H₅⁴⁺ as an irregular planar cluster: a two-sided bound from Temple's inequality, with the next level bounded by Sturmians

An electron moves around these fixed nuclei, with positions (x, y, z) in bohr:
  1: charge 1 at (−0.92, −0.08, 0)
  2: charge 1 at (−0.12, −0.61, 0)
  3: charge 1 at (0.59, −0.41, 0)
  4: charge 1 at (−0.3, 0.7, 0)
  5: charge 1 at (0.76, 0.4, 0)
E is the ground-state energy. In atomic units, without the constant repulsion between the nuclei, H = −∇²/2 + V, where V is the sum over the nuclei of −(charge)/(distance from the nucleus). Write Δ for ∇².
A variational calculation with many Gaussians gives E ≈ −4.3424 (computed). It guides the search, but the proof does not rely on it. The task is to bound E from both sides, without a basis set. Proved bounds are rounded outwards at each step, and the window comes from the printed bounds.

Let E₁ be the next level among states that are even in z, as the lowest one is. On these states (H − E)(H − E₁) ≥ 0, as no level lies between. For a trial state with mean ⟨H⟩ < E₁ and variance σ² = ⟨H²⟩ − ⟨H⟩², that gives
  ⟨H⟩ − σ²/(E₁ − ⟨H⟩) ≤ E ≤ ⟨H⟩ (Temple's inequality).
E₁ may be replaced by a proved lower bound that is still above ⟨H⟩, but not by a variational estimate, which is too high. So first bound E₁ from below.

Let T = (k² − ∇²)/2. By the Birman–Schwinger principle, H has as many levels below −k²/2 as −kT⁻¹V has eigenvalues above k. For one nucleus of charge Z, that operator's eigenvalues are Z/n, and its eigenfunctions are the Sturmians of shell n, which are hydrogen-like orbitals that all have the exponent k. Keep the shells n ≤ N on each nucleus, and raise its other eigenvalues to Z/(N + 1). In the inner product ⟨f|T|g⟩, that gives
  −kT⁻¹V ≤ C + F,
where the number C is the sum of Z/(N + 1) over the nuclei, and F is the sum of Z(1/n − 1/(N + 1)) times the projection on each shell that is kept. F has finite rank, so its eigenvalues are those of a small matrix of the Sturmians' overlaps. These are polynomials times exponentials, such as (1 + kR) exp(−kR) for two 1s Sturmians a distance R apart. If C plus F's second largest eigenvalue on these states is at most k, then E₁ ≥ −k²/2. Here are the smallest such k, rounded up, as shells are added:
  N | size of the matrix | C | k | F's two largest eigenvalues | −k²/2, rounded down
  1 | 5 | 2.500 | 3.05 | 0.812, 0.543 | −4.66
  2 | 20 | 1.667 | 2.55 | 1.536, 0.874 | −3.26
  3 | 50 | 1.250 | 2.45 | 1.978, 1.196 | −3.01
At k = 2.45, the condition was verified in interval arithmetic, which proves E₁ ≥ −3.01.

Terms that are alike share a coefficient, and are written as sums:
  Σ is over all the nuclei
  Σ_A is over nucleus 1
  Σ_B is over nucleus 2
  Σ_C is over nucleus 3
  Σ_F is over nucleus 5
  Σ_K is over the pair (2, 3), 0.74 apart
  Σ_L is over the pair (3, 5), 0.83 apart
  Σ_M is over the pair (1, 2), 0.96 apart
  Σ_N is over the pair (1, 4), 1.0 apart
  Σ_O is over the pair (4, 5), 1.1 apart
  Σ_P is over the pair (2, 4), 1.3 apart
  Σ_T is over the triple (1, 2, 4)
Inside a sum, a, b and d are the electron's distances from the first, second and third nucleus. So |∇a| = 1 and Δa = 2/a, and c = ∇a·∇b is the cosine of the angle between the directions to the two nuclei. Also r² = x² + y² + z².

Now take ψ = P, with P a combination of Slater-like functions, so that Hψ = VP − ΔP/2. The variance is the mean square of Hψ/ψ − ⟨H⟩, the deviation of the local energy. The tables of regions show where that is large, but do not steer the search. Each round scans a fixed list of functions, with exponents and constants sized from the variational calculation, skipping any that are nearly combinations of those in use. Of the candidates that do not raise ⟨H⟩ too far, it keeps the one that gives the least σ². The others shown are sampled afterwards, favouring a low σ² or ⟨H⟩ but leaving out near-ties with the one kept. These rounds are only computed, and the last state is then treated rigorously.

Using the computed E, draw an exponent at random near 0.9√(−2E), and round it. Start with equal orbitals on all the nuclei, P = Σ(exp(−2.8a)).
Then ⟨H⟩ ≈ −4.00 and σ² ≈ 9.2. Temple's correction is about 9.2/0.99 ≈ 9.3.

Round 1. The variance comes from these regions:
  region | probability | share of σ² | mean deviation there
  within 0.3 of nucleus 1 | 3% | 20% | 4
  within 0.3 of nucleus 2 | 4% | 15% | 3
  within 0.3 of nucleus 3 | 5% | 15% | 3
  within 0.3 of nucleus 4 | 3% | 19% | 4
  within 0.3 of nucleus 5 | 4% | 18% | 4
  in between | 75% | 12% | −0.8
  over 1 from every nucleus | 6% | 1% | −0.9
Some of the candidates have these Laplacians:
  f = Σ_C(a exp(−4a)), Δf = Σ_C((2/a − 16 + 16a) exp(−4a)).
  f = Σ_M((a² − b²) exp(−10a)), Δf = Σ_M((−60a + 20b²/a + 100a² − 100b² + 40bc) exp(−10a)).
  f = exp(−2.8√(0.5 + r²)), Δf = (7.84r²/(0.5 + r²) + 2.8r²/((0.5 + r²)√(0.5 + r²)) − 8.4/√(0.5 + r²)) exp(−2.8√(0.5 + r²)).
  f = Σ_M((a − b) exp(−2.8a)), Δf = Σ_M((2/a − 2/b − 11.2 + 5.6b/a + 7.84a − 7.84b + 5.6c) exp(−2.8a)).
  f = exp(−2.8√(2 + r²)), Δf = (7.84r²/(2 + r²) + 2.8r²/((2 + r²)√(2 + r²)) − 8.4/√(2 + r²)) exp(−2.8√(2 + r²)).
With the coefficients that minimize σ² for each of the 90 candidates, the results include:
  function | its coefficient | ⟨H⟩ | σ²
  Σ_C(a exp(−4a)) | 3.3 | −4.078 | 5.83
  Σ_M((a² − b²) exp(−10a)) | 0.27 | −4.023 | 7.93
  exp(−2.8√(0.5 + r²)) | 17 | −4.274 | 0.639
  Σ_M((a − b) exp(−2.8a)) | 0.57 | −4.064 | 7.72
  exp(−2.8√(2 + r²)) | 110 | −4.300 | 0.222
Keep exp(−2.8√(2 + r²)). Rounded, P = Σ(exp(−2.8a)) + 100 exp(−2.8√(2 + r²)).
Then ⟨H⟩ ≈ −4.30 and σ² ≈ 0.23. Temple's correction is about 0.23/1.3 ≈ 0.18.

Round 2. The variance comes from these regions:
  region | probability | share of σ² | mean deviation there
  within 0.3 of nucleus 1 | 2% | 11% | 0.2
  within 0.3 of nucleus 2 | 3% | 8% | −0.7
  within 0.3 of nucleus 3 | 2% | 9% | −0.8
  within 0.3 of nucleus 4 | 2% | 5% | within ±0.05
  within 0.3 of nucleus 5 | 2% | 8% | −0.1
  in between | 77% | 45% | −0.03
  over 1 from every nucleus | 12% | 14% | 0.5
Some of the candidates have these Laplacians:
  f = Σ_O((b − a) exp(−2.8b)), Δf = Σ_O((−2/a + 2/b − 11.2 + 5.6a/b − 7.84a + 7.84b + 5.6c) exp(−2.8b)).
  f = z² exp(−4√(2 + r²)), Δf = (2 + 16r²z²/(2 + r²) + 4r²z²/((2 + r²)√(2 + r²)) − 28z²/√(2 + r²)) exp(−4√(2 + r²)).
  f = Σ_B(a exp(−10a)), Δf = Σ_B((2/a − 40 + 100a) exp(−10a)).
With the coefficients that minimize σ² for each of the 89 candidates, the results include:
  function | its coefficient | ⟨H⟩ | σ²
  Σ_O((b − a) exp(−2.8b)) | 0.13 | −4.301 | 0.215
  Σ_T(exp(−0.94a − 0.94b − 0.94d)) | 3.7 | −4.295 | 0.191
  z² exp(−4√(2 + r²)) | −280 | −4.322 | 0.126
  Σ_B(a exp(−10a)) | no gain (meaning under about 1%)
Keep z² exp(−4√(2 + r²)). Rounded, P = Σ(exp(−2.8a)) + 120 exp(−2.8√(2 + r²)) − 300z² exp(−4√(2 + r²)).
Then ⟨H⟩ ≈ −4.322 and σ² ≈ 0.13. Temple's correction is about 0.13/1.3 ≈ 0.10.

Round 3. The variance comes from these regions:
  region | probability | share of σ² | mean deviation there
  within 0.3 of nucleus 1 | 2% | 10% | 0.1
  within 0.3 of nucleus 2 | 3% | 15% | −0.7
  within 0.3 of nucleus 3 | 3% | 15% | −0.8
  within 0.3 of nucleus 4 | 2% | 3% | −0.08
  within 0.3 of nucleus 5 | 2% | 7% | −0.2
  in between | 79% | 43% | 0.05
  over 1 from every nucleus | 9% | 7% | 0.06
Some of the candidates have these Laplacians:
  f = Σ_O(exp(−0.56a − 2.24b)), Δf = Σ_O((−1.12/a − 4.48/b + 0.3136(17 + 8c)) exp(−0.56a − 2.24b)).
  f = Σ_M(exp(−0.56a − 2.24b)), Δf = Σ_M((−1.12/a − 4.48/b + 0.3136(17 + 8c)) exp(−0.56a − 2.24b)).
  f = Σ_K(ab exp(−1.4a − 1.4b)), Δf = Σ_K((2a/b + 2b/a − 2.8a(2 + c) − 2.8b(2 + c) + 2c + 3.92ab(1 + c)) exp(−1.4a − 1.4b)).
  f = Σ_N(ab exp(−5a − 5b)), Δf = Σ_N((2a/b + 2b/a − 10a(2 + c) − 10b(2 + c) + 2c + 50ab(1 + c)) exp(−5a − 5b)).
  f = Σ_K(exp(−2.8b)/(1 + a)), Δf = Σ_K((−5.6/(b(1 + a)) + 7.84/(1 + a) − 2/(a(1 + a)²) + 5.6c/(1 + a)² + 2/(1 + a)³) exp(−2.8b)).
With the coefficients that minimize σ² for each of the 87 candidates, the results include:
  function | its coefficient | ⟨H⟩ | σ²
  Σ_O(exp(−0.56a − 2.24b)) | −0.22 | −4.322 | 0.124
  Σ_M(exp(−0.56a − 2.24b)) | 0.56 | −4.324 | 0.113
  Σ_K(ab exp(−1.4a − 1.4b)) | −1.6 | −4.323 | 0.108
  Σ_N(ab exp(−5a − 5b)) | 68 | −4.322 | 0.110
  Σ_K(exp(−2.8b)/(1 + a)) | 0.46 | −4.326 | 0.114
Keep Σ_K(ab exp(−1.4a − 1.4b)). Rounded, P = Σ(exp(−2.8a)) + 130 exp(−2.8√(2 + r²)) − 300z² exp(−4√(2 + r²)) − 1.6 Σ_K(ab exp(−1.4a − 1.4b)).
Then ⟨H⟩ ≈ −4.323 and σ² ≈ 0.11. Temple's correction is about 0.11/1.3 ≈ 0.085.

Round 4. The variance comes from these regions:
  region | probability | share of σ² | mean deviation there
  within 0.3 of nucleus 1 | 2% | 11% | 0.1
  within 0.3 of nucleus 2 | 3% | 8% | −0.4
  within 0.3 of nucleus 3 | 3% | 12% | −0.5
  within 0.3 of nucleus 4 | 2% | 3% | −0.11
  within 0.3 of nucleus 5 | 2% | 7% | −0.2
  in between | 80% | 50% | 0.05
  over 1 from every nucleus | 8% | 9% | −0.09
Some of the candidates have these Laplacians:
  f = Σ_L(ab exp(−5a − 5b)), Δf = Σ_L((2a/b + 2b/a − 10a(2 + c) − 10b(2 + c) + 2c + 50ab(1 + c)) exp(−5a − 5b)).
  f = Σ_O(exp(−2.8a)/(1 + b)), Δf = Σ_O((−5.6/(a(1 + b)) + 7.84/(1 + b) − 2/(b(1 + b)²) + 5.6c/(1 + b)² + 2/(1 + b)³) exp(−2.8a)).
  f = Σ_K((a + b) exp(−1.4a − 1.4b)), Δf = Σ_K((2/a − 2.8(a + b)/a + 2/b − 2.8(a + b)/b − 5.6(1 + c) + 3.92(1 + c)(a + b)) exp(−1.4a − 1.4b)).
  f = y exp(−2.8√(2 + r²))/(2 + r²), Δf = (−14y/((2 + r²)√(2 + r²)) − 10y/(2 + r²)² + 7.84r²y/(2 + r²)² + 14r²y/((2 + r²)²√(2 + r²)) + 8r²y/(2 + r²)³) exp(−2.8√(2 + r²)).
  f = Σ_A(exp(−10a)), Δf = Σ_A((100 − 20/a) exp(−10a)).
With the coefficients that minimize σ² for each of the 86 candidates, the results include:
  function | its coefficient | ⟨H⟩ | σ²
  Σ_L(ab exp(−5a − 5b)) | 44 | −4.325 | 0.0887
  Σ_O(exp(−2.8a)/(1 + b)) | no gain
  Σ_K((a + b) exp(−1.4a − 1.4b)) | 1.2 | −4.331 | 0.0992
  Σ_O((b − a) exp(−2.8b)) | no gain
  y exp(−2.8√(2 + r²))/(2 + r²) | −53 | −4.331 | 0.0938
  Σ_A(exp(−10a)) | −0.081 | −4.324 | 0.0992
Keep Σ_L(ab exp(−5a − 5b)). Rounded, P = Σ(exp(−2.8a)) + 130 exp(−2.8√(2 + r²)) − 250z² exp(−4√(2 + r²)) − 2 Σ_K(ab exp(−1.4a − 1.4b)) + 40 Σ_L(ab exp(−5a − 5b)).
Then ⟨H⟩ ≈ −4.324 and σ² ≈ 0.090. Temple's correction is about 0.090/1.3 ≈ 0.069.

Round 5. The variance comes from these regions:
  region | probability | share of σ² | mean deviation there
  within 0.3 of nucleus 1 | 2% | 14% | 0.1
  within 0.3 of nucleus 2 | 3% | 11% | −0.4
  within 0.3 of nucleus 3 | 3% | 8% | −0.4
  within 0.3 of nucleus 4 | 2% | 4% | −0.12
  within 0.3 of nucleus 5 | 2% | 3% | −0.14
  in between | 80% | 52% | 0.04
  over 1 from every nucleus | 8% | 8% | −0.05
Some of the candidates have these Laplacians:
  f = Σ_F(a³ exp(−2.8a)), Δf = Σ_F((12a − 22.4a² + 7.84a³) exp(−2.8a)).
  f = y exp(−4√(2 + r²)), Δf = (16r²y/(2 + r²) + 4r²y/((2 + r²)√(2 + r²)) − 20y/√(2 + r²)) exp(−4√(2 + r²)).
  f = Σ_N(exp(−5a − 5b)), Δf = Σ_N((−10/a − 10/b + 50 + 50c) exp(−5a − 5b)).
  f = Σ_P(exp(−1.4a − 2.8b)), Δf = Σ_P((−2.8/a − 5.6/b + 1.96(5 + 4c)) exp(−1.4a − 2.8b)).
  f = Σ_C(exp(−10a)), Δf = Σ_C((100 − 20/a) exp(−10a)).
With the coefficients that minimize σ² for each of the 85 candidates, the results include:
  function | its coefficient | ⟨H⟩ | σ²
  Σ_N(ab exp(−5a − 5b)) | 66 | −4.325 | 0.0745
  Σ_F(a³ exp(−2.8a)) | no gain
  y exp(−4√(2 + r²)) | −130 | −4.332 | 0.0764
  Σ_N(exp(−5a − 5b)) | no gain
  Σ_P(exp(−1.4a − 2.8b)) | no gain
  Σ_C(exp(−10a)) | no gain
Keep Σ_N(ab exp(−5a − 5b)). Rounded, P = Σ(exp(−2.8a)) + 120 exp(−2.8√(2 + r²)) − 200z² exp(−4√(2 + r²)) − 1.4 Σ_K(ab exp(−1.4a − 1.4b)) + 50 Σ_L(ab exp(−5a − 5b)) + 70 Σ_N(ab exp(−5a − 5b)).
Then ⟨H⟩ ≈ −4.325 and σ² ≈ 0.076. Temple's correction is about 0.076/1.3 ≈ 0.058.

Round 6. The variance comes from these regions:
  region | probability | share of σ² | mean deviation there
  within 0.3 of nucleus 1 | 2% | 8% | 0.2
  within 0.3 of nucleus 2 | 3% | 15% | −0.5
  within 0.3 of nucleus 3 | 3% | 11% | −0.4
  within 0.3 of nucleus 4 | 2% | 3% | −0.04
  within 0.3 of nucleus 5 | 2% | 4% | −0.06
  in between | 79% | 54% | 0.02
  over 1 from every nucleus | 9% | 5% | 0.06
Some of the candidates have these Laplacians:
  f = Σ_K((a + b)² exp(−1.4a − 1.4b)), Δf = Σ_K((4(a + b)/a − 2.8(a + b)²/a + 4(a + b)/b − 2.8(a + b)²/b + 4(1 + c) − 11.2(1 + c)(a + b) + 3.92(1 + c)(a + b)²) exp(−1.4a − 1.4b)).
  f = Σ_N((a² − b²) exp(−4a)), Δf = Σ_N((−24a + 8b²/a + 16a² − 16b² + 16bc) exp(−4a)).
  f = Σ_L(exp(−1.4a − 1.4b)/(a + b)), Δf = Σ_L((−2.8/(a(a + b)) − 2.8/(b(a + b)) + 3.92(1 + c)/(a + b) − 2/(a(a + b)²) − 2/(b(a + b)²) + 5.6(1 + c)/(a + b)² + 4(1 + c)/(a + b)³) exp(−1.4a − 1.4b)).
With the coefficients that minimize σ² for each of the 84 candidates, the results include:
  function | its coefficient | ⟨H⟩ | σ²
  Σ_K((a + b)² exp(−1.4a − 1.4b)) | −0.28 | −4.324 | 0.0729
  Σ_N((a² − b²) exp(−4a)) | 0.12 | −4.326 | 0.0688
  Σ_L(exp(−1.4a − 1.4b)/(a + b)) | 0.15 | −4.326 | 0.0730
  Σ_K(exp(−2.8b)/(1 + a)) | 0.38 | −4.329 | 0.0680
  y exp(−2.8√(2 + r²))/(2 + r²) | −53 | −4.334 | 0.0584
Keep y exp(−2.8√(2 + r²))/(2 + r²). Rounded, P = Σ(exp(−2.8a)) + 130 exp(−2.8√(2 + r²)) − 220z² exp(−4√(2 + r²)) − 2.1 Σ_K(ab exp(−1.4a − 1.4b)) + 50 Σ_L(ab exp(−5a − 5b)) + 70 Σ_N(ab exp(−5a − 5b)) − 50y exp(−2.8√(2 + r²))/(2 + r²).
Then ⟨H⟩ ≈ −4.333 and σ² ≈ 0.060. Temple's correction is about 0.060/1.3 ≈ 0.046.
In one more round, the best candidate cuts σ² by less than 13%, so stop here.

For the last state kept, integration with interval arithmetic on boxes, with separate bounds at the nuclei and far away, gives −4.3355 ≤ ⟨H⟩ ≤ −4.3312 and σ² ≤ 0.0609. Temple's correction is at most 0.0609/1.32 ≤ 0.0462, which proves −4.3817 ≤ E ≤ −4.3312, a window of 0.051.